Raising a lower bound a few operators at a time: 11 electrons in 8 orbitals of the radical CN=N[O]

The radical CH₃N₂O (SMILES CN=N[O], with its heavy atoms numbered from the left). Its heavy atoms lie in the xy plane. Bond lengths in Å: C–N2 1.43; N2–N3 1.22; N3–O 1.20. We keep 11 electrons in 8 atom-centred combinations of ROHF/6-31G orbitals of the doublet, and freeze the other 20. They are 1 = sp(C→N2), 2 = sp(N2→C), 3 = sp(N3), 4 = p(O), 5 = sp(N2), 6 = pz(N2), 7 = pz(N3), 8 = pz(O).

Let a_p and b_p remove an up and a down electron from orbital p, and E_pq = a_p†a_q + b_p†b_q. Then H = Σ h_pq E_pq + ½ Σ (pq|rs) (E_pq E_rs − δ_qr E_ps) is defined by these rounded integrals, with h_pq = h_qp and (pq|rs) = (qp|rs) = (rs|pq). Any others are set to zero. That can drop small repulsion integrals, apart from their mean field, which we add to h. With that and the rounding, this H is only a model of the active space. Energies are in millihartree.
h11 = −3314, h22 = −4935, h33 = −4549, h44 = −4332, h55 = −4621, h66 = −4617, h77 = −4591, h88 = −4262, h12 = −496, h13 = 1, h14 = 18, h15 = −150, h23 = −64, h24 = 10, h25 = −69, h34 = 108, h35 = 135, h45 = 37, h67 = −83, h68 = −37, h78 = −125
(11|11) = 762, (11|22) = 517, (11|33) = 250, (11|44) = 168, (11|55) = 361, (11|66) = 397, (11|77) = 252, (11|88) = 162, (22|22) = 959, (22|33) = 347, (22|44) = 233, (22|55) = 643, (22|66) = 720, (22|77) = 363, (22|88) = 217, (33|33) = 759, (33|44) = 373, (33|55) = 309, (33|66) = 343, (33|77) = 657, (33|88) = 367, (44|44) = 787, (44|55) = 239, (44|66) = 240, (44|77) = 373, (44|88) = 719, (55|55) = 782, (55|66) = 647, (55|77) = 334, (55|88) = 223, (66|66) = 728, (66|77) = 374, (66|88) = 225, (77|77) = 755, (77|88) = 376, (88|88) = 814
(12|12) = 14, (15|15) = 9, (16|16) = 4, (23|23) = 3, (24|24) = 2, (25|25) = 49, (26|26) = 79, (27|27) = 2, (34|34) = 5, (35|35) = 4, (36|36) = 2, (37|37) = 56, (38|38) = 4, (45|45) = 2, (46|46) = 2, (48|48) = 40, (56|56) = 80, (67|67) = 5, (78|78) = 3
(11|12) = 21, (11|13) = −11, (11|15) = −41, (11|23) = −5, (11|24) = 2, (11|25) = 26, (11|34) = 3, (11|35) = −2, (11|45) = 4, (11|67) = −5, (11|68) = 2, (11|78) = −4, (22|12) = 14, (22|13) = −6, (22|14) = −3, (22|23) = −10, (22|24) = 6, (22|25) = 39, (22|34) = 7, (22|35) = −9, (22|45) = 5, (22|67) = −17, (22|68) = 11, (22|78) = −6, (33|12) = 3, (33|13) = 8, (33|15) = 2, (33|23) = −4, (33|24) = −3, (33|25) = −22, (33|34) = −6, (33|35) = −2, (33|45) = −4, (33|67) = −14, (33|68) = 2, (33|78) = −6, (44|13) = 2, (44|14) = −2, (44|15) = 7, (44|23) = −2, (44|25) = −16, (44|34) = 5, (44|35) = 5, (44|45) = −5, (44|67) = −6, (44|68) = 6, (44|78) = −5, (55|12) = −10, (55|13) = −5, (55|14) = −4, (55|15) = 31, (55|23) = 10, (55|24) = 13, (55|25) = 20, (55|34) = 5, (55|35) = −12, (55|45) = −2, (55|67) = −15, (55|68) = 9, (55|78) = −3, (66|12) = −2, (66|13) = −4, (66|14) = −4, (66|15) = 16, (66|24) = 4, (66|25) = 23, (66|34) = 7, (66|35) = −15, (66|45) = −3, (66|67) = −13, (66|68) = 10, (66|78) = −5, (77|12) = 2, (77|13) = 6, (77|14) = −2, (77|15) = 5, (77|23) = 2, (77|24) = −2, (77|25) = −22, (77|34) = −7, (77|35) = −6, (77|45) = −4, (77|67) = −15, (77|68) = 2, (77|78) = −5, (88|13) = 2, (88|14) = −2, (88|15) = 6, (88|23) = −3, (88|25) = −15, (88|34) = 5, (88|35) = 6, (88|45) = −5, (88|67) = −6, (88|68) = 7, (88|78) = −6
(12|15) = −3, (12|25) = 4, (15|23) = 2, (15|25) = −4, (15|35) = −2, (16|26) = 5, (16|56) = 7, (17|26) = 3, (23|25) = −2, (23|35) = −2, (24|25) = 4, (25|35) = 6, (25|45) = 5, (25|67) = −4, (26|27) = −5, (26|28) = 2, (26|36) = −5, (26|37) = 6, (26|46) = −5, (26|56) = 42, (26|57) = −4, (27|37) = −3, (27|56) = −5, (34|78) = −2, (36|37) = −3, (36|46) = 2, (36|56) = −6, (37|38) = −3, (37|47) = −3, (37|48) = −2, (37|56) = 2, (46|56) = −6, (56|57) = −4, (56|58) = 2

E₀ is the lowest energy of this finite-basis H for 11 electrons with total spin 1/2. ⟨H⟩ is linear in the moments γ_pq = ⟨E_pq⟩ and Γ(pq|rs) = ⟨E_pq E_rs⟩ − δ_qr γ_ps, the spin-free one- and two-electron reduced density matrices (RDMs). As H is real, we can take the state to be real, with γ_pq = γ_qp and Γ(pq|rs) = Γ(rs|pq) = Γ(qp|sr). Minimizing ⟨H⟩ over all values of the moments that meet a chosen set of necessary conditions is a semidefinite program, and gives a lower bound (the variational 2-RDM method, or bootstrap).

Our operators are the excitations E_pq, the triplet excitations M_pq = √6 b_p†a_q, the singlet pairs S_pq = b_q a_p + b_p a_q, the triplet pairs T_pq = √6 a_q a_p, the hole pairs S† and T†, and c_p = √2 a_p and c†. The square roots only clear fractions. Averaging a state over all directions of its spin leaves γ and Γ unchanged, so we always do so, for trial states too. Then γ and Γ determine the averages of our operators' products. Normal ordering gives
⟨E_pq†E_rs⟩ = δ_pr γ_qs + Γ(qp|rs)
⟨M_pq†M_rs⟩ = 3δ_pr γ_qs − Γ(qp|rs) − 2Γ(qs|rp)
⟨S_pq†S_rs⟩ = Γ(pr|qs) + Γ(ps|qr)
⟨T_pq†T_rs⟩ = Γ(pr|qs) − Γ(ps|qr)
For holes, add 2δ_pq w_rs + 2δ_rs w_pq − δ_ps w_rq − δ_rq w_ps to each Γ(pq|rs), where w = δ − γ.

The N-representability conditions that we impose are:
- Sum rules, two for the number of electrons and one for the total spin: Σ γ_pp = 11, Σ_r Γ(pq|rr) = 10γ_pq and Σ Γ(pq|qp) = −40.
- Box bounds: 0 ≤ γ_pp ≤ 2, 0 ≤ Γ(pp|qq) ≤ 4, and any other γ is within ±1 and Γ within ±2.
- ⟨A†A⟩ ≥ 0 for each single operator A above.
- The square O†O has ⟨O†O⟩ ≥ 0 for every real combination O of the operators in a chosen basis, so that their moment matrix ⟨A†B⟩ is positive semidefinite. It has a block for each type of operator, and the constant 1 counts as type E. Complete blocks give the P (S, T), Q (S†, T†) and G (E, M) conditions.

This H is small enough to diagonalize, so we do that first. To make a trial state, we take the main kets of the exact lowest state, and optimize and round their amplitudes. This trial state, which we don't normalize, gives an upper bound. In its kets, pq creates the singlet pair a_p†b_q† + a_q†b_p†, pp creates a_p†b_p†, and a lone p creates a_p†.
ψ = 50|22 33 55 67 88 4⟩ + 49|12 33 55 67 88 4⟩ + 40|22 44 55 67 88 3⟩ + 38|12 44 55 67 88 3⟩ + 36|12 33 55 66 88 4⟩ + 34|22 33 55 66 88 4⟩ − 33|22 44 55 68 77 3⟩ + 32|11 33 55 67 88 4⟩ − 32|12 44 55 68 77 3⟩ + 31|22 33 55 77 88 4⟩ + 27|11 33 55 66 88 4⟩ + 26|12 33 55 77 88 4⟩ + 25|12 44 55 66 88 3⟩ + 25|22 44 55 66 88 3⟩ + 25|22 44 55 77 88 3⟩ + 24|11 44 55 67 88 3⟩ + 23|12 44 55 66 78 3⟩ + 22|22 44 55 66 78 3⟩ − 21|11 44 55 68 77 3⟩ + 21|12 44 55 77 88 3⟩ + 20|22 33 44 66 88 5⟩ − 19|22 33 55 68 77 4⟩ + 18|11 44 55 66 88 3⟩ + 18|12 33 44 66 88 5⟩ − 18|12 33 55 68 77 4⟩ + 18|22 33 44 66 78 5⟩ + 17|11 44 55 66 78 3⟩ + 17|12 33 44 66 78 5⟩ + 16|11 33 55 77 88 4⟩ + 16|22 33 44 67 88 5⟩ + 15|12 33 55 66 78 4⟩ + 14|12 33 44 67 88 5⟩ + 14|22 33 55 66 78 4⟩ − 13|11 33 55 68 77 4⟩ − 13|22 33 44 68 77 5⟩ + 12|11 33 44 66 78 5⟩ + 12|11 33 44 66 88 5⟩ + 12|11 33 55 66 78 4⟩ + 12|11 44 55 77 88 3⟩ − 11|12 33 44 68 77 5⟩ + 9|12 44 55 66 77 3⟩ + 8|11 33 44 67 88 5⟩ + 8|22 44 55 66 77 3⟩ − 8|33 44 55 66 78 2⟩ − 7|11 33 44 68 77 5⟩ + 7|11 44 55 66 77 3⟩ + 7|22 33 44 66 77 5⟩ − 7|33 44 55 66 78 1⟩ − 7|33 44 55 66 88 1⟩ − 7|33 44 55 66 88 2⟩ + 6|12 33 44 66 77 5⟩ + 6|22 33 44 77 88 5⟩ − 6|33 44 55 67 88 2⟩ + 5|11 33 44 66 77 5⟩ + 5|12 33 44 77 88 5⟩ − 5|13 22 55 67 88 4⟩ − 5|33 44 55 67 88 1⟩ + 5|33 44 55 68 77 1⟩ + 5|33 44 55 68 77 2⟩ − 4|13 22 55 77 88 4⟩ + 3|11 23 55 67 88 4⟩ + 3|11 33 44 77 88 5⟩ + 3|11 33 55 66 77 4⟩ + 3|12 33 55 66 77 4⟩ + 3|12 37 44 55 88 6⟩ + 3|17 26 33 55 88 4⟩ + 3|22 33 55 66 77 4⟩ + 3|22 37 44 55 88 6⟩ − 3|33 44 55 66 77 1⟩ − 3|33 44 55 66 77 2⟩ + 2|11 23 55 77 88 4⟩ − 2|11 25 44 67 88 3⟩ + 2|11 37 44 55 88 6⟩ − 2|13 22 55 66 88 4⟩ + 2|13 22 55 68 77 4⟩ + 2|17 26 44 55 88 3⟩ − 2|18 26 44 55 77 3⟩ − 2|33 44 55 77 88 2⟩ − |11 23 55 68 77 4⟩ − |11 25 33 67 88 4⟩ − |11 25 44 66 78 3⟩ + |11 25 44 68 77 3⟩ − |12 33 66 77 88 4⟩ − |12 55 66 77 88 4⟩ − |13 22 44 66 78 5⟩ − |13 22 44 67 88 5⟩ + |13 22 44 68 77 5⟩ + |14 22 55 66 78 3⟩ − |22 34 55 67 88 1⟩ − |22 44 55 67 88 1⟩
Its energy is U ≈ −28846.637, and its correlation energy, counted from the determinant of its most occupied natural orbitals, is 88. The orbitals hold 0.82, 1.18, 1.58, 1.53, 1.90, 1.20, 1.12 and 1.67 electrons. By the gap we mean U minus the lower bound, and by a gain or loss a rise or fall of the lower bound. We also solve with complete blocks beforehand, and use that bound and E₀ to judge our progress and decide when to stop.

We start from the 43 operators that come nearest to annihilating ψ, and add 91 by a quick search that, after each solve, takes the candidate with the highest estimated gain per operator. That gives this basis:
Complete blocks: c†
Block E: all but the constant, E12, E13, E14, E15, E16, E17, E18, E23, E24, E25, E28, E34, E35, E45, E61, E63, E64, E65, E68, E72, E73, E74, E75, E76, E82, E83, E84 and E85
Block M: M33, M37, M51, M52, M53, M54, M55, M56, M57, M58, M66, M67, M77, M86, M88
Block S: S11, S12, S15, S16, S22, S25, S26, S45, S55, S66, S67, S77, S78, S88
Block S†: all but S14†, S17†, S18†, S36†, S38†, S46† and S47†
Block T: T12, T13, T15, T16, T23, T25, T26, T27
Block T†: all but T14†, T17†, T18†, T36†, T38†, T46† and T47†
Block c: c6, c7, c8
The bound is then −28978.1.

At each step we look for single operators or small groups that would rule out the current minimizer, and shortlist them, mainly by cheap estimates that use ψ. We try each candidate by solving again, and keep the one that raises the bound most per operator. Those that we show or work through are picked afterwards: the winner, and a sample that favours large gains and violations. Choices are made before rounding, and ties or very near ties are broken arbitrarily. Gains, losses and computed bounds follow from the rounded gaps, so a very small gain or loss shows as zero. Moments, matrix entries, weights and other diagnostics are each rounded from unrounded values, so they can disagree in the last digits, or show as zero when small. Numbers are computed in floating point unless they are called proved. Proved bounds are rounded outwards, and the windows between them come from the printed numbers, as do percentages. By the minimizer we mean the optimal moments, taken near their analytic centre if they aren't unique.

In tables, O combines the new operators, and perhaps some already in the basis, so that its square has a negative average at the minimizer.

Steps 1 to 5, showing only what we keep:
step | gap | add | O | ⟨O†O⟩ | in ψ | gain
1 | 131.5 | E68 | E68 + E78 − 0.7 E51 − 0.5 E41 | −0.41 | 0.27 | 19.0
2 | 112.5 | E35 | E33 + 0.9 E54 − 0.8 E66 + 0.7 E86 + 0.6 E35 | −0.12 | 0.36 | 8.5
3 | 104.0 | E76 | E21 + 0.8 E76 − 0.7 E22 − 0.4 E33 | −0.57 | 0.52 | 15.1
4 | 88.9 | E34 | E34 + 0.7 E66 − 0.6 E67 + 0.5 E33 − 0.5 E44 | −0.32 | 0.15 | 11.6
5 | 77.3 | E24 | E21 − E22 − 0.6 E24 | −0.21 | 0.28 | 5.2

Step 6. The gap is 72.1. We try 30 candidates, and show 7.
The off-diagonal moments that lower the minimizer's energy most, relative to ψ, are γ15 = 0.07 (0.03 in ψ; coefficient −300 in ⟨H⟩, counting every term with this moment), γ35 = −0.222 (−0.192 in ψ; coefficient 270 in ⟨H⟩) and Γ(26|62) = −0.80 (−0.72 in ψ; coefficient 79 in ⟨H⟩).
Gains from some candidates: E82 → 0.1; M12 and M21 → 2.9; M21 → 0.0; M48 → 1.1; S33 and S68 → 3.4; T14 → 1.9; T24 → 2.2.
A larger group can help where its members can't. So when progress is slow, we may also add many of a block's operators at once, and repeatedly drop those that the certificate needs least. Of the groups along the way that are small enough for one step (never over 14) and keep over 15% of the gain that the pruning starts with, we take the one that gains most per operator. Blocks that are hardly violated or lack fewer than four operators are left out. A dash means that the operators added gain too little to be worth pruning, or that pruning left no such group.
block | lowest eigenvalue if complete | missing operators | gain from all | group left by pruning | its gain | per operator
E | −1.0 | 24 | 28.2 | 1, E12 | 9.4 | 4.7
M | −3.1 | 49 | 35.3 | M11, M21 | 5.8 | 2.9
S | −1.0 | 22 | 7.8 | S33, S68 | 3.4 | 1.7
S† | −1.0 | 7 | 10.5 | S36†, S38†, S46†, S47† | 10.0 | 2.5
T | −0.21 | 20 | 3.3 | – | – | –
T† | −0.94 | 7 | 6.3 | T38†, T47† | 3.9 | 2.0
c | −0.0049 | 5 | 0.0 | – | – | –
We keep the constant and E12.

The dual solution is a certificate: it writes ⟨H⟩ as the bound plus nonnegative terms, such as weighted squares. A term's slack is its value in ψ, so the slacks add up to the gap and show where the bound, or ψ, falls short. In a tight certificate, an operator's square can therefore have a large weight only if the operator nearly annihilates ψ. A certificate's split into squares isn't unique, so squares that we quote in different places can come from different splits.

Step 7. The gap is 62.7. We try 29 candidates, and show 4.
Terms with most slack, taking at most one from each block: the square of E88 + 0.99 E44 − 0.25 E34 − 3.75 + … with weight 290 has 7; the square of S33† + 0.99 S55† + 0.63 S22† + 0.54 S12† + … with weight 24 has 6.
Gains from some candidates: E65 → 0.5; M21 → 0.1; M48 → 1.1; S68 → 2.3.
We again try pruning whole blocks.
block | lowest eigenvalue if complete | missing operators | gain from all | group left by pruning | its gain | per operator
E | −1.0 | 22 | 18.8 | E14, E17, E45, E63, E64, E72, E73, E74, E83 | 10.3 | 1.1
M | −3.0 | 49 | 28.5 | M11, M22, M87 | 5.9 | 2.0
S | −1.0 | 22 | 6.0 | S33, S68 | 3.5 | 1.8
S† | −1.0 | 7 | 10.1 | S36†, S38†, S46†, S47† | 9.5 | 2.4
T | −0.11 | 20 | 2.8 | – | – | –
T† | −1.0 | 7 | 6.4 | T38†, T47† | 3.6 | 1.8
c | −0.0010 | 5 | 0.0 | – | – | –
We keep S36†, S38†, S46† and S47†.

If a square averages to −v at the minimizer, forcing it up to zero should raise the bound by about kv²/2, where k is its stiffness. A new operator often gains more than that, since it allows other squares too. One extra solve gives the stiffness of every square: 1/k = gᵀ(∇²Φ)⁻¹g, where g is the gradient of that average with respect to the independent moments, and Φ = −μ Σ log det is the interior-point solver's barrier, summed over the blocks and scalar inequalities, at the central path's point with μ = gap/200.

Step 8. The gap is 53.2. We try 30 candidates, and show 11.
Slack in each block or other part of the certificate, leaving out any that rounds to zero: E 22, M 1, S 5, S† 18, T 2, T† 5.
Off the diagonal, the energy is lowered most by γ15 = 0.07 (0.03 in ψ; coefficient −300 in ⟨H⟩), γ78 = 0.518 (0.490 in ψ; coefficient −250 in ⟨H⟩), γ35 = −0.217 (−0.192 in ψ; coefficient 270 in ⟨H⟩) and Γ(26|62) = −0.80 (−0.72 in ψ; coefficient 79 in ⟨H⟩).
The minimizer has Γ(16|61) = −0.38 (−0.47 in ψ; coefficient 4 in ⟨H⟩) and Γ(14|66) = 0.27 (0.07 in ψ; coefficient −8 in ⟨H⟩). For A = T16, B = T26 and C = T46,
⟨A†A⟩ = Γ(11|66) − Γ(16|61) = 1.43
⟨A†B⟩ = Γ(12|66) − Γ(16|62) = 1.755, ⟨B†B⟩ = Γ(22|66) − Γ(26|62) = 2.19
⟨A†C⟩ = Γ(14|66) − Γ(16|64) = 0.50, ⟨B†C⟩ = Γ(24|66) − Γ(26|64) = −0.11, ⟨C†C⟩ = Γ(44|66) − Γ(46|64) = 2.99
So O = A − 0.8B − 0.2C has ⟨O†O⟩ = −0.092, against 0.15 in ψ.
Adding T46 would give the enlarged matrix the lowest eigenvalue −0.067, whose eigenvector's square has stiffness 160, which suggests a gain of 0.4. It gains 0.5.
Other candidates:
add | lowest eigenvector of the enlarged matrix | eigenvalue −v | eigenvector's square in ψ | k | kv²/2 | gain
E23 | 0.6 E43 + 0.3 E87 − 0.3 E33 − 0.2 E23 + … | −0.033 | 0.051 | 580 | 0.3 | 1.3
E28 | 0.6 E27 − 0.6 E26 − 0.4 E28 − 0.2 E37 + … | −0.12 | 0.065 | 110 | 0.8 | 1.0
E72 | 0.7 E71 − 0.7 E72 + 0.2 E81 − 0.04 E62 + … | −0.63 | 0.018 | 0.14 | <0.1 | 0.0
M12, M21 | 0.6 M21 + 0.5 M88 + 0.5 M12 + 0.4 M77 + … | −2.5 | 0.18 | 0.019 | 0.1 | 0.4
M21 | 0.7 M21 + 0.5 M88 + 0.4 M77 + 0.3 M66 + … | −1.4 | 0.44 | 0.039 | <0.1 | 0.2
M87 | 0.7 M87 + 0.6 M77 − 0.2 M86 + 0.2 M66 + … | −0.14 | 0.030 | 150 | 1.5 | 2.3
S17, S27, S28 | 0.8 S17 − 0.5 S27 − 0.2 S28 − 0.2 S26 + … | −0.67 | 0.046 | 0.15 | <0.1 | 0.2
S68 | 0.5 S67 + 0.4 S78 − 0.4 S77 − 0.3 S68 + … | −0.077 | 0.040 | 500 | 1.5 | 1.9
T38† | 0.7 T38† − 0.4 T48† + 0.3 T16† + 0.3 T37† + … | −0.20 | 0.009 | 22 | 0.4 | 6.1
T47† | 0.6 T47† + 0.6 T48† − 0.4 T37† − 0.2 T58† + … | −0.18 | 0.009 | 220 | 3.6 | 7.5
We keep T47†, which puts a triplet pair into p(O) and pz(N3). The operator T47† − 1.1 T37† puts an electron into the bonding combination of p(O) and sp(N3), φ4 − 1.1φ3 (where φ_p is orbital p), which already holds 1.97 electrons. So its square averages to only 0.048 in ψ, against 0.70 for T47† alone. The new certificate has T47† in the square of T48† + 0.56 T47† − 0.33 T37† − 0.15 T58† + …, with weight 81, and its cross terms with T47† supply 91 of the coefficient 216 of γ34 in ⟨H⟩.

Step 9. The gap is 45.7. We try 30 candidates, and show 12.
(a) The minimizer has Γ(33|88) = 2.56 (2.70 in ψ) and Γ(38|83) = −1.24 (−1.35 in ψ; coefficient 4 in ⟨H⟩). For A = T38†, B = T47† and C = T28†,
⟨A†A⟩ = 6 − 3γ33 − 3γ88 + Γ(33|88) − Γ(38|83) = 0.25
⟨A†B⟩ = Γ(34|87) − Γ(37|84) = −0.47, ⟨B†B⟩ = 6 − 3γ44 − 3γ77 + Γ(44|77) − Γ(47|74) = 0.63
⟨A†C⟩ = −3γ23 + Γ(23|88) − Γ(28|83) = −0.18, ⟨B†C⟩ = Γ(24|87) − Γ(27|84) = −0.08, ⟨C†C⟩ = 6 − 3γ22 − 3γ88 + Γ(22|88) − Γ(28|82) = 0.52
So O = A + 0.7B + 0.4C has ⟨O†O⟩ = −0.20, against 0.057 in ψ.
Adding T38† would give eigenvalue −0.18 and stiffness 18, so we expect 0.3. It gains 3.7.
(b) The minimizer has Γ(26|72) = −0.35 (−0.45 in ψ; coefficient −10 in ⟨H⟩) and Γ(27|72) = −0.72 (−0.65 in ψ; coefficient 2 in ⟨H⟩). For A = E27, B = E26 and C = E28,
⟨A†A⟩ = γ77 + Γ(27|72) = 0.43
⟨A†B⟩ = γ67 + Γ(26|72) = 0.37, ⟨B†B⟩ = γ66 + Γ(26|62) = 0.44
⟨A†C⟩ = γ78 + Γ(27|82) = 0.26, ⟨B†C⟩ = γ68 + Γ(26|82) = −0.20, ⟨C†C⟩ = γ88 + Γ(28|82) = 0.66
So O = A − 0.9B − 0.6C has ⟨O†O⟩ = −0.17, against 0.12 in ψ.
Adding E28 would give eigenvalue −0.12 and stiffness 99, so we expect 0.7. It gains 0.9.
Gains from other candidates: E23 → 1.0; E64 → 0.4; E72 → 0.0; E82 → 0.0; M12 and M21 → 0.2; M21 → 0.1; S68 → 0.9; T34 → 0.4; T46 → 0.7; T18† → 0.0.
We keep T38†, which puts a triplet pair into sp(N3) and pz(O). The new certificate has T38† in the square of T38† + 0.51 T47† − 0.43 T48† + 0.2 T28† + …, with weight 42, and its cross terms with T38† supply 108 of the coefficient 216 of γ34 in ⟨H⟩.

Step 10. The gap is 42.0. We try 30 candidates, and show 10.
The minimizer has Γ(26|72) = −0.36 (−0.45 in ψ; coefficient −10 in ⟨H⟩) and Γ(26|62) = −0.79 (−0.72 in ψ; coefficient 79 in ⟨H⟩). For A = E26, B = E27 and C = E28,
⟨A†A⟩ = γ66 + Γ(26|62) = 0.43
⟨A†B⟩ = γ67 + Γ(26|72) = 0.368, ⟨B†B⟩ = γ77 + Γ(27|72) = 0.45
⟨A†C⟩ = γ68 + Γ(26|82) = −0.20, ⟨B†C⟩ = γ78 + Γ(27|82) = 0.24, ⟨C†C⟩ = γ88 + Γ(28|82) = 0.69
So O = A − B + 0.6C has ⟨O†O⟩ = −0.14, against 0.13 in ψ.
Adding E28 would give eigenvalue −0.082 and stiffness 110, so we expect 0.4. It gains 0.7.
Other candidates:
add | eigenvector | −v | in ψ | k | kv²/2 | gain
E82 | 0.7 E81 − 0.7 E82 + 0.1 E71 + 0.06 E62 + … | −0.83 | 0.009 | 0.11 | <0.1 | 0.1
M12, M21 | 0.6 M21 + 0.5 M88 + 0.5 M12 + 0.4 M77 + … | −2.5 | 0.17 | 0.015 | <0.1 | 0.3
M21 | 0.7 M21 + 0.5 M88 + 0.4 M77 + 0.3 M66 + … | −1.4 | 0.43 | 0.031 | <0.1 | 0.1
S33, S34, S68 | 0.6 S67 − 0.5 S66 − 0.4 S77 + 0.4 S78 + … | −0.10 | 0.073 | 140 | 0.7 | 1.5
S68 | 0.6 S67 − 0.5 S66 − 0.3 S77 − 0.3 S68 + … | −0.046 | 0.035 | 310 | 0.3 | 0.7
S18† | 0.7 S18† − 0.6 S28† − 0.3 S27† + 0.3 S26† + … | −0.79 | 0.068 | 0.11 | <0.1 | 0.1
T14, T24, T34 | 0.5 T14 + 0.5 T13 − 0.4 T23 − 0.4 T24 + … | −0.068 | 0.050 | 160 | 0.4 | 1.5
T46 | 0.8 T16 − 0.6 T26 − 0.2 T46 − 0.09 T27 | −0.069 | 0.090 | 170 | 0.4 | 0.6
T46† | 0.6 T46† − 0.4 T16† + 0.3 T27† − 0.3 T56† + … | −0.16 | 0.057 | 44 | 0.6 | 1.9
We keep T46†, which puts a triplet pair into p(O) and pz(N2). The operator T46† − 2.4 T56† puts an electron into the combination of orbitals φ4 − 2.4φ5, which already holds 1.98 electrons. So its square averages to only 0.10 in ψ, against 0.62 for T46† alone. The new certificate has T46† in the square of T48† − 0.51 T46† + 0.47 T56† − 0.35 T57† + …, with weight 32, and its cross terms with T46† supply 45 of the coefficient 74 of γ45 in ⟨H⟩.

Step 11. The gap is 40.1. We try 30 candidates, and show 6.
Terms with most slack: the square of S55† + 0.84 S33† + 0.63 S22† + 0.56 S25† + … with weight 38 has 5; the square of E77 + 0.94 E88 + 0.88 E44 − 5.47 + … with weight 205 has 3.7.
Gains from some candidates: E13 → 1.1; M12 and M21 → 0.2; M21 → 0.0; M35 → 0.4; T24 → 1.1; T36† → 1.3.
We again try pruning whole blocks.
block | lowest eigenvalue if complete | missing operators | gain from all | group left by pruning | its gain | per operator
E | −0.95 | 22 | 10.2 | E14, E15, E17, E18, E28, E72, E73, E82 | 5.3 | 0.66
M | −2.9 | 49 | 16.8 | M11, M21 | 3.7 | 1.9
S | −0.93 | 22 | 2.8 | – | – | –
T | −0.089 | 20 | 2.2 | – | – | –
T† | −1.0 | 4 | 1.5 | – | – | –
We keep M11 and M21.

Step 12. The gap is 36.4. We try 30 candidates, and show 10.
(a) The minimizer has Γ(16|81) = 0.26 (0.18 in ψ; coefficient 0 in ⟨H⟩). For A = M11, B = M22, C = M86 and D = M66,
⟨A†A⟩ = 3γ11 − 3Γ(11|11) = 1.70
⟨A†B⟩ = −Γ(11|22) − 2Γ(12|21) = −1.718, ⟨B†B⟩ = 3γ22 − 3Γ(22|22) = 1.70
⟨A†C⟩ = −Γ(11|68) − 2Γ(16|81) = −0.20, ⟨B†C⟩ = −Γ(22|68) − 2Γ(26|82) = 0.00, ⟨C†C⟩ = 3γ66 − 2Γ(66|88) − Γ(68|86) = 0.52
⟨A†D⟩ = −Γ(11|66) − 2Γ(16|61) = −0.19, ⟨B†D⟩ = −Γ(22|66) − 2Γ(26|62) = 0.17, ⟨C†D⟩ = −3Γ(66|68) = 0.87, ⟨D†D⟩ = 3γ66 − 3Γ(66|66) = 1.93
So O = A + B + 0.8C − 0.3D has ⟨O†O⟩ = −0.26, against 0.12 in ψ.
Adding M22 would give eigenvalue −0.16 and stiffness 9.3, so we expect 0.1. It gains 1.8.
(b) The minimizer has Γ(16|72) = 0 (−0.36 in ψ; coefficient 0 in ⟨H⟩). For A = M12, B = M11 and C = M67,
⟨A†A⟩ = 3γ22 − 2Γ(11|22) − Γ(12|21) = 1.74
⟨A†B⟩ = 3γ12 − 3Γ(11|12) = 1.75, ⟨B†B⟩ = 3γ11 − 3Γ(11|11) = 1.70
⟨A†C⟩ = −Γ(12|76) − 2Γ(16|72) = −0.66, ⟨B†C⟩ = −Γ(11|67) − 2Γ(16|71) = 0.03, ⟨C†C⟩ = 3γ77 − 2Γ(66|77) − Γ(67|76) = 0.99
So O = A − 0.9B + 0.6C has ⟨O†O⟩ = −0.50, against 0.45 in ψ.
Adding M12 would give eigenvalue −0.44 and stiffness 0.051, so we expect less than 0.1. It gains 1.8.
Gains from other candidates: E13 → 0.9; M76 → 0.2; S23 → 0.4; S68 → 0.6; S17† → 0.8; T24 → 0.9; T34, T68 and T78 → 0.3; T36† → 1.5.
We keep M22, which flips the spin in sp(N2→C). The operator M22 − 1.2 M21 takes an electron from the antibonding combination of sp(N2→C) and sp(C→N2), φ2 − 1.2φ1, which holds only 0.020 electrons. So its square averages to only 0.076 in ψ, against 1.7 for M22 alone. The new certificate has M22 in the square of M22 + 0.64 M11 − 0.56 M21 + 0.16 M51 + …, with weight 32.

Step 13. The gap is 34.6. We try 30 candidates, and show 8.
Off the diagonal, the energy is lowered most by γ15 = 0.068 (0.035 in ψ; coefficient −300 in ⟨H⟩), γ23 = 0.13 (0.08 in ψ; coefficient −128 in ⟨H⟩) and Γ(26|62) = −0.79 (−0.72 in ψ; coefficient 79 in ⟨H⟩).
add | eigenvector | −v | in ψ | k | kv²/2 | gain
E25 | 0.6 E11 + 0.4 E21 − 0.4 E51 + 0.1 E25 + … | −0.0090 | 0.013 | 7000 | 0.3 | 1.4
M12 | 0.6 M12 + 0.6 M67 − 0.3 M11 + 0.2 M22 + … | −0.49 | 0.085 | 0.038 | <0.1 | 1.2
M24 | 0.7 M22 − 0.5 M21 + 0.4 M11 + 0.1 M24 + … | −0.027 | 0.033 | 1200 | 0.4 | 1.0
M25 | 0.7 M21 − 0.4 M22 − 0.4 M51 − 0.1 M25 + … | −0.026 | 0.035 | 1700 | 0.6 | 1.0
M76 | 0.6 M21 + 0.6 M76 + 0.3 M66 + 0.2 M11 + … | −0.59 | 0.030 | 0.034 | <0.1 | 0.2
M78 | 0.7 M21 + 0.5 M78 + 0.3 M88 + 0.2 M11 + … | −0.22 | 0.11 | 0.049 | <0.1 | 0.0
T14 | T12 − 0.2 T13 + 0.1 T25 + 0.1 T14 + … | −0.015 | 0.026 | 1900 | 0.2 | 0.6
T36† | 0.6 T36† + 0.4 T38† − 0.3 T28† + 0.3 T37† + … | −0.077 | 0.022 | 260 | 0.8 | 1.4
We keep E25, which moves an electron from sp(N2) to sp(N2→C).

Step 14. The gap is 33.2. We try 31 candidates, and show 11.
Slack by part: E 11.5, M 3.6, S 2.2, S† 11.3, T 1.1, T† 3.5.
(a) The minimizer has Γ(23|76) = 0.18 (0.09 in ψ; coefficient 0 in ⟨H⟩) and γ77 = 1.143 (1.125 in ψ). For A = T57†, B = T28†, C = T36† and D = T27†,
⟨A†A⟩ = 6 − 3γ55 − 3γ77 + Γ(55|77) − Γ(57|75) = 0.174
⟨A†B⟩ = Γ(25|87) − Γ(27|85) = 0.014, ⟨B†B⟩ = 6 − 3γ22 − 3γ88 + Γ(22|88) − Γ(28|82) = 0.43
⟨A†C⟩ = Γ(35|67) − Γ(37|65) = −0.284, ⟨B†C⟩ = Γ(23|86) − Γ(26|83) = −0.074, ⟨C†C⟩ = 6 − 3γ33 − 3γ66 + Γ(33|66) − Γ(36|63) = 0.46
⟨A†D⟩ = −3γ25 + Γ(25|77) − Γ(27|75) = −0.051, ⟨B†D⟩ = −3γ78 + Γ(22|78) − Γ(27|82) = −0.672, ⟨C†D⟩ = Γ(23|76) − Γ(26|73) = 0.291, ⟨D†D⟩ = 6 − 3γ22 − 3γ77 + Γ(22|77) − Γ(27|72) = 1.11
So O = A − 0.8B + 0.8C − 0.6D has ⟨O†O⟩ = −0.10, against 0.073 in ψ.
Adding T36† would give eigenvalue −0.074 and stiffness 280, so we expect 0.8. It gains 1.3.
(b) The minimizer has Γ(14|22) = 0.20 (0.06 in ψ; coefficient −6 in ⟨H⟩) and Γ(12|24) = −0.13 (0.00 in ψ; coefficient 0 in ⟨H⟩). For A = T12, B = T13 and C = T24,
⟨A†A⟩ = Γ(11|22) − Γ(12|21) = 0.033
⟨A†B⟩ = Γ(11|23) − Γ(12|31) = 0.23, ⟨B†B⟩ = Γ(11|33) − Γ(13|31) = 1.93
⟨A†C⟩ = Γ(12|24) − Γ(14|22) = −0.33, ⟨B†C⟩ = Γ(12|34) − Γ(14|32) = −0.59, ⟨C†C⟩ = Γ(22|44) − Γ(24|42) = 2.77
So O = A − 0.1B + 0.1C has ⟨O†O⟩ = −0.020, against 0.038 in ψ.
Adding T24 would give eigenvalue −0.025 and stiffness 1100, so we expect 0.3. It gains 0.8.
Gains from other candidates: E23 → 1.2; E63 → 0.4; M12 → 1.3; M12, M76 and M78 → 2.1; M23 → 0.6; M24 → 0.8; M71 and M72 → 0.2; M76 → 0.2; S17 → 0.0.
We keep T36†, which puts a triplet pair into sp(N3) and pz(N2). The operator T36† − 2.1 T56† puts an electron into the combination of orbitals φ3 − 2.1φ5, which already holds 1.99 electrons. So its square averages to only 0.048 in ψ, against 0.49 for T36† alone. The new certificate has T36† in the square of T36† + 0.84 T38† + 0.69 T48† + 0.55 T37† − 0.5 T56† + …, with weight 13, and its cross terms with T36† supply −43 of the coefficient −166 of γ67 in ⟨H⟩.

Step 15. The gap is 31.9. We try 30 candidates, and show 10.
(a) The minimizer has Γ(16|72) = 0 (−0.36 in ψ; coefficient 0 in ⟨H⟩). For A = M76, B = M21 and C = M66,
⟨A†A⟩ = 3γ66 − 2Γ(66|77) − Γ(67|76) = 1.23
⟨A†B⟩ = −Γ(12|76) − 2Γ(16|72) = −0.67, ⟨B†B⟩ = 3γ11 − 2Γ(11|22) − Γ(12|21) = 0.78
⟨A†C⟩ = −3Γ(66|67) = −1.51, ⟨B†C⟩ = −Γ(12|66) − 2Γ(16|62) = −0.05, ⟨C†C⟩ = 3γ66 − 3Γ(66|66) = 1.94
So O = A + 0.7B + 0.7C has ⟨O†O⟩ = −0.54, against 0.49 in ψ.
Adding M76 would give eigenvalue −0.59 and stiffness 0.031, so we expect less than 0.1. It gains 0.3.
(b) The minimizer has Γ(22|22) = 0.593 (0.619 in ψ) and Γ(22|23) = 0.10 (0.05 in ψ; coefficient −20 in ⟨H⟩). For A = S12, B = S22, C = S23 and D = S66,
⟨A†A⟩ = Γ(11|22) + Γ(12|21) = 1.137
⟨A†B⟩ = 2Γ(12|22) = 1.1437, ⟨B†B⟩ = 2Γ(22|22) = 1.186
⟨A†C⟩ = Γ(12|23) + Γ(13|22) = 0.001, ⟨B†C⟩ = 2Γ(22|23) = 0.209, ⟨C†C⟩ = Γ(22|33) + Γ(23|32) = 0.93
⟨A†D⟩ = 2Γ(16|26) = 0.032, ⟨B†D⟩ = 2Γ(26|26) = −0.056, ⟨C†D⟩ = 2Γ(26|36) = 0.02, ⟨D†D⟩ = 2Γ(66|66) = 1.14
So O = A − B + 0.2C − 0.1D has ⟨O†O⟩ = −0.017, against 0.036 in ψ.
Adding S23 would give eigenvalue −0.025 and stiffness 950, so we expect 0.3. It gains 0.6.
Gains from other candidates: M12 → 1.4; E23 → 1.4; M25 → 0.4; M42 → 0.6; M68 → 0.3; M71 and M72 → 0.4; T24 → 0.8; T17† and T18† → 0.1.
We keep M12, which moves an electron from sp(N2→C) to sp(C→N2) and flips its spin. The operator M12 − 1.2 M11 takes an electron from the antibonding combination of sp(N2→C) and sp(C→N2), φ2 − 1.2φ1, which holds only 0.020 electrons. So its square averages to only 0.069 in ψ, against 1.9 for M12 alone. The new certificate has M12 in the square of M21 − 0.95 M22 − 0.92 M12 + 0.69 M11 + …, with weight 27.

Step 16. The gap is 30.5. We try 29 candidates, and show 8.
add | eigenvector | −v | in ψ | k | kv²/2 | gain
E23 | 0.5 E22 − 0.4 E21 − 0.4 E66 − 0.2 E23 + … | −0.017 | 0.024 | 3000 | 0.4 | 1.4
M24 | 0.6 M11 − 0.6 M12 − 0.4 M21 + 0.1 M24 + … | −0.044 | 0.048 | 390 | 0.4 | 0.7
M42 | 0.6 M22 − 0.4 M52 − 0.3 M21 + 0.3 M42 + … | −0.038 | 0.041 | 310 | 0.2 | 0.5
M78 | 0.6 M21 + 0.5 M12 + 0.5 M78 + 0.3 M88 + … | −0.41 | 0.12 | 0.034 | <0.1 | 0.1
M87 | 0.7 M87 + 0.5 M21 + 0.5 M12 − 0.2 M86 + … | −0.58 | 0.044 | 0.022 | <0.1 | 0.2
S33, S34, S68 | 0.5 S67 − 0.5 S66 + 0.3 S78 − 0.3 S77 + … | −0.094 | 0.070 | 140 | 0.6 | 1.3
T24 | T12 − 0.2 T13 + 0.1 T24 + 0.08 T23 + … | −0.022 | 0.030 | 1300 | 0.3 | 0.8
T18† | 0.5 T18† + 0.5 T48† + 0.4 T28† + 0.3 T27† + … | −0.16 | 0.038 | 0.16 | <0.1 | 0.1
We keep E23, which moves an electron from sp(N3) to sp(N2→C).

Step 17. The gap is 29.11. We try 41 candidates, and show 10.
add | eigenvector | −v | in ψ | k | kv²/2 | gain
M23 | 0.7 M11 − 0.5 M12 + 0.4 M22 − 0.1 M23 + … | −0.014 | 0.017 | 1500 | 0.15 | 0.45
M24 | 0.6 M11 − 0.5 M12 − 0.4 M21 + 0.1 M24 + … | −0.041 | 0.046 | 460 | 0.39 | 0.80
M25 | 0.6 M21 − 0.5 M51 − 0.5 M22 − 0.09 M25 + … | −0.019 | 0.027 | 1200 | 0.22 | 0.78
M61 | 0.8 M57 − 0.5 M58 − 0.3 M56 + 0.2 M61 + … | −0.022 | 0.034 | 400 | 0.10 | 0.20
M78 | 0.6 M21 + 0.5 M78 + 0.5 M12 + 0.3 M88 + … | −0.40 | 0.12 | 0.032 | <0.01 | 0.03
M87 | 0.7 M87 + 0.5 M21 + 0.5 M12 − 0.2 M86 + … | −0.58 | 0.044 | 0.021 | <0.01 | 0.11
S33 | 0.7 S67 − 0.5 S77 − 0.4 S66 − 0.09 S33 + … | −0.018 | 0.073 | 850 | 0.14 | 0.23
T18, T28 | 0.6 T28 − 0.6 T18 + 0.4 T16 − 0.3 T27 + … | −0.020 | 0.068 | 0.55 | <0.01 | 0.00
T24 | T12 − 0.2 T13 + 0.1 T25 + 0.1 T24 + … | −0.022 | 0.029 | 1300 | 0.31 | 0.54
T17† | 0.6 T27† + 0.5 T17† + 0.4 T28† + 0.3 T47† + … | −0.14 | 0.037 | 0.22 | <0.01 | 0.09
We keep M24, which moves an electron from p(O) to sp(N2→C) and flips its spin.

Step 18. The gap is 28.31. We try 29 candidates, and show 10.
Terms with most slack: the square of S55† + 0.9 S33† + 0.59 S25† + 0.52 S22† + … with weight 37 has 5; the square of E77 − 0.89 E11 − 0.74 E22 − 2.59 + … with weight 124 has 2.7; the square of M22 − 0.95 M21 + 0.48 M12 + 0.25 M52 + … with weight 51 has 1.4.
add | eigenvector | −v | in ψ | k | kv²/2 | gain
E63 | 0.7 E37 − 0.4 E38 − 0.4 E36 − 0.1 E63 + … | −0.014 | 0.050 | 3300 | 0.32 | 0.46
M25 | 0.6 M21 − 0.5 M51 − 0.5 M22 − 0.1 M25 + … | −0.021 | 0.029 | 1100 | 0.24 | 0.97
M34 | 0.5 M12 + 0.5 M22 − 0.4 M21 − 0.2 M34 + … | −0.017 | 0.019 | 320 | 0.05 | 0.10
M35 | 0.6 M22 + 0.4 M55 + 0.4 M12 − 0.2 M35 + … | −0.017 | 0.013 | 1800 | 0.26 | 0.65
M78 | 0.6 M21 + 0.5 M12 + 0.5 M78 + 0.3 M88 + … | −0.40 | 0.12 | 0.032 | <0.01 | 0.04
M87 | 0.7 M87 + 0.5 M21 + 0.5 M12 − 0.1 M86 + … | −0.59 | 0.045 | 0.021 | <0.01 | 0.13
S27, S28 | 0.8 S26 − 0.6 S16 − 0.2 S27 + 0.1 S28 | −0.0078 | 0.019 | 960 | 0.03 | 0.07
S33 | 0.7 S67 − 0.5 S77 − 0.4 S66 − 0.09 S33 + … | −0.018 | 0.071 | 870 | 0.14 | 0.23
S14† | 0.6 S14† + 0.5 S24† − 0.3 S45† + 0.3 S68† + … | −0.12 | 0.017 | 0.22 | <0.01 | 0.48
T18† | 0.5 T18† + 0.5 T28† + 0.4 T48† + 0.4 T27† + … | −0.12 | 0.041 | 0.19 | <0.01 | 0.05
We keep M25, which moves an electron from sp(N2) to sp(N2→C) and flips its spin. The new certificate has M25 in the square of M22 − 0.58 M21 + 0.34 M11 + 0.07 M25 + …, with weight 84, and its cross terms with M25 supply 6.6 of the coefficient 8 of Γ(12|25) in ⟨H⟩.

Step 19. The gap is 27.34. We try 48 candidates, and show 6.
Gains from some candidates: E72 → 0.14; M32 → 0.57; M78 → 0.04; S18, S27 and S28 → 0.07; S23 → 0.11; S33 → 0.22.
We again try pruning whole blocks.
block | lowest eigenvalue if complete | missing operators | gain from all | group left by pruning | its gain | per operator
E | −0.28 | 20 | 6.08 | E14, E61, E73 | 1.51 | 0.50
M | −0.83 | 43 | 6.90 | M76, M87 | 1.07 | 0.54
S | −0.23 | 22 | 2.14 | S13, S23, S33, S68 | 1.44 | 0.36
T | −0.21 | 20 | 0.15 | – | – | –
We keep M32, which moves an electron from sp(N2→C) to sp(N3) and flips its spin.
Along the way we also measured M76 alone, which would have gained 0.64. That is more per operator than our choice, but we take only groups from pruning.

Step 20. The gap is 26.77. We try 48 candidates, and show 4.
Gains from some candidates: E63 → 0.47; M23 → 0.46; M78 → 0.04; S17† → 0.34.
We again try pruning whole blocks.
block | lowest eigenvalue if complete | missing operators | gain from all | group left by pruning | its gain | per operator
E | −0.27 | 20 | 5.68 | E14, E61, E73 | 1.40 | 0.47
M | −0.82 | 42 | 6.33 | M41, M42, M68, M76, M78, M87 | 2.44 | 0.41
S | −0.23 | 22 | 1.86 | S33, S68 | 0.74 | 0.37
T | −0.21 | 20 | 0.03 | – | – | –
We keep E63, which moves an electron from sp(N3) to pz(N2).

Step 21. The gap is 26.30. We try 46 candidates, and show 13.
(a) The minimizer has Γ(14|42) = −0.78 (−0.73 in ψ; coefficient 0 in ⟨H⟩) and γ44 = 1.56 (1.53 in ψ). For A = S24† and B = S14†,
⟨A†A⟩ = 2 − γ22 − γ44 + Γ(22|44) + Γ(24|42) = 0.15
⟨A†B⟩ = −γ12 + Γ(12|44) + Γ(14|42) = −0.258, ⟨B†B⟩ = 2 − γ11 − γ44 + Γ(11|44) + Γ(14|41) = 0.26
So O = A + 0.8B has ⟨O†O⟩ = −0.10, against 0.007 in ψ.
Adding S14† would give eigenvalue −0.12 and stiffness 0.22, so we expect less than 0.01. It gains 0.46.
(b) The minimizer has Γ(18|72) = 0 (−0.24 in ψ; coefficient 0 in ⟨H⟩), γ11 = 0.832, γ22 = 1.17, Γ(11|88) = 1.350, Γ(12|78) = 0.485, Γ(18|81) = −0.68, Γ(22|77) = 1.34 and Γ(27|72) = −0.63. For O = M81 + 0.6 M72,
⟨O†O⟩ = [3γ11 − 2Γ(11|88) − Γ(18|81)] + 0.36[3γ22 − 2Γ(22|77) − Γ(27|72)] − 1.2[2Γ(12|78) + Γ(18|72)] = 0.476 + 0.526 − 1.164 = −0.162, against 0.092 in ψ.
Adding M72 and M81 would give eigenvalue −0.12 and stiffness 0.084, so we expect less than 0.01. They gain 0.07, and separately they gain 0.07 and 0.05.
(c) The minimizer has Γ(18|72) = 0 (−0.24 in ψ; coefficient 0 in ⟨H⟩) and Γ(17|82) = 0 (−0.23 in ψ; coefficient 0 in ⟨H⟩). For A = M21, B = M12, C = M78 and D = M88,
⟨A†A⟩ = 3γ11 − 2Γ(11|22) − Γ(12|21) = 0.79
⟨A†B⟩ = −3Γ(12|12) = −1.15, ⟨B†B⟩ = 3γ22 − 2Γ(11|22) − Γ(12|21) = 1.80
⟨A†C⟩ = −Γ(12|78) − 2Γ(18|72) = −0.48, ⟨B†C⟩ = −Γ(12|87) − 2Γ(17|82) = −0.46, ⟨C†C⟩ = 3γ88 − 2Γ(77|88) − Γ(78|87) = 2.14
⟨A†D⟩ = −Γ(12|88) − 2Γ(18|82) = 0.00, ⟨B†D⟩ = −Γ(12|88) − 2Γ(18|82) = 0.00, ⟨C†D⟩ = −3Γ(78|88) = −1.36, ⟨D†D⟩ = 3γ88 − 3Γ(88|88) = 1.02
So O = A + 0.7B + 0.7C + 0.7D has ⟨O†O⟩ = −0.85, against 0.29 in ψ.
Adding M78 would give eigenvalue −0.39 and stiffness 0.030, so we expect less than 0.01. It gains 0.05.
Gains from other candidates: E18 and E28 → 0.35; E28 → 0.34; M23 → 0.45; M68 → 0.31; M87 → 0.14; S17 and S28 → 0.01; S68 → 0.43; S17† → 0.38; T17, T18 and T28 → 0.00; T18, T28 and T36 → 0.00.
We keep S14†, which puts a singlet pair into sp(C→N2) and p(O). To see why S24† and S14† go together, note that S24†|12 33 55 67 88 4⟩ = −S14†|22 33 55 67 88 4⟩. These kets have amplitudes 49 and 50 in ψ, so they cancel in S24† + 0.98 S14†. Its square averages to 0.013 in ψ, against 0.20 for S24† alone. The new certificate has S14† in the square of S24† + 0.82 S14† + 0.54 S12† + 0.16 S15† + …, with weight 5.6, and its cross terms with S14† supply 1.5 of the coefficient 8 of Γ(11|45) in ⟨H⟩.

With 26 operators added, the bound is −28872.48 and the gap is 25.84. We stop here to keep the program small.

To judge what completing one block would gain, we can add up kv²/2 over the negative eigenvectors that it would have at the last minimizer:
block | lowest eigenvalue | Σ kv²/2 | gain
E | −0.26 | 0.35 | 5.18
M | −0.82 | 0.02 | 5.64
S | −0.23 | 0.41 | 1.47
S† | −0.27 | 0.01 | 0.76
T | −0.19 | 0.02 | 0.04
T† | −0.27 | 0.04 | 0.50
Completing every block, which gives all of P, Q and G, would leave a gap of 16.23. Adding the T1 and T2 conditions as well, ⟨O†O + OO†⟩ ≥ 0 for every cubic O, would leave 7.65.

To see which of the first 18 choices still matter, we take each out of the final basis in turn:
operators | gain when added | loss if removed now
E68 | 19.0 | 3.40
E35 | 8.5 | 2.08
E76 | 15.1 | 12.4
E34 | 11.6 | 1.73
E24 | 5.2 | 1.15
1, E12 | 9.4 | 8.9
S36†, S38†, S46†, S47† | 9.5 | 18.8
T47† | 7.5 | 4.01
T38† | 3.7 | 3.55
T46† | 1.9 | 1.75
M11, M21 | 3.7 | 7.1
M22 | 1.8 | 3.40
E25 | 1.4 | 0.68
T36† | 1.3 | 1.41
M12 | 1.4 | 1.67
E23 | 1.4 | 2.12
M24 | 0.80 | 0.79
M25 | 0.97 | 1.03

Call an orbital full if it holds over 1.5 electrons in ψ, empty if under 0.5, and otherwise half-full. This is what the bound loses when a whole class of operators is taken out of the basis, leaving aside the constant and any linear operators:
block | takes electrons from | puts them into | operators | loss
E | half-full | half-full | 12 | 253.4
E | full | half-full | 6 | 12.1
E | half-full | full | 15 | 72.0
E | full | full | 12 | 157.2
M | half-full | half-full | 7 | 15.8
M | full | half-full | 2 | 1.65
M | half-full | full | 7 | 3.48
M | full | full | 6 | 5.5
S | half-full, half-full | – | 8 | 5.0
S | full, half-full | – | 3 | 0.46
S | full, full | – | 3 | 0.31
S† | – | half-full, half-full | 9 | 266.9
S† | – | full, half-full | 15 | 94.5
S† | – | full, full | 10 | 365
T | half-full, half-full | – | 4 | 0.00
T | full, half-full | – | 4 | 0.00
T† | – | half-full, half-full | 5 | 6.5
T† | – | full, half-full | 14 | 25.4
T† | – | full, full | 6 | 23.0

A cheaper search takes the candidate with the highest score per operator at each step, without trying the others. Let −v be the lowest eigenvalue that the candidate's block would have at the minimizer, and s the average in ψ of that eigenvector's square. To offset the factors √6, we divide the violations in blocks M, T and T† by 3 before comparing them. From the same start, each score picks up to 13 operators, and stops sooner if it finds no candidate that fits. These are its picks, and the gap after each:
By the violation v: E82 → 130.7; S17† → 130.7; E72 → 128.8; E76 → 95.9; S14† → 93.9; S46† → 91.4; S47† → 86.1; S18† → 85.3; S36† → 82.2; S38† → 78.8; E34 → 70.6; E68 → 66.5; E73 → 64.3.
By the relative violation v/(v + s): E82 → 130.7; E72 → 130.6; S17† → 128.8; T17† → 125.1; T47† → 122.5; S47† → 116.6; S18† → 115.9; S38† → 112.0; S46† → 106.8; E61 → 105.3; T14† → 104.2; T38† → 95.6; S36† → 91.5.
By their product v²/(v + s): E82 → 130.7; E72 → 130.6; E76 → 97.7; S17† → 95.9; S18† → 95.5; S14† → 93.4; S46† → 90.9; S47† → 85.3; S38† → 83.1; S36† → 78.8; T47† → 72.0; T17† → 69.0; E34 → 59.7.
By the estimate kv²/2, capped at gap × v/(v + s): M43 → 130.6; S23 → 129.8; T24 → 128.8; M47 → 128.5; T37 → 127.8; S24 → 127.2; S13 → 126.5; S33 → 125.6; M87 → 124.4; M63 → 123.6; M73 → 122.9; M83 → 122.5; M27 → 121.9.
The search above, which also added many operators at once and pruned them, left 42.0 after 13 operators.

The sum-of-squares certificate for the conditions that we chose, rounded to rational numbers and verified in exact arithmetic, proves E₀ ≥ −28872.48. These are some of its main squares:
weight | operator | slack
299 | E77 + 0.75 E33 + 0.47 E88 − 3.57 + … | 1.8
282 | E22 − 0.45 E21 + 0.29 E12 − 0.41 + … | 1.5
269 | E11 + 0.52 E21 − 0.33 E12 − 1.16 + … | 1.6
224 | E44 + 0.8 E88 − 0.42 E87 − 2.67 + … | 1.1
101 | M22 − 0.56 M21 + 0.37 M12 + 0.24 M11 + … | 1.7
37 | M11 + 0.71 M21 + 0.66 M51 − 0.46 M12 + … | 0.9
Note that M21|11 33 55 67 88 4⟩ = −M11|12 33 55 67 88 4⟩. These kets have amplitudes 32 and 49 in ψ, so they cancel in M21 + 0.65 M11. Its square averages to 0.029 in ψ, against 0.79 for M21 alone.

With the trial state, we have proved −28872.48 ≤ E₀ ≤ −28846.63, a window of 25.85, or 29% of ψ's correlation energy. Our earlier diagonalization gave E₀ ≈ −28852.44, so the lower bound is off by 20.04 and the upper by 5.81.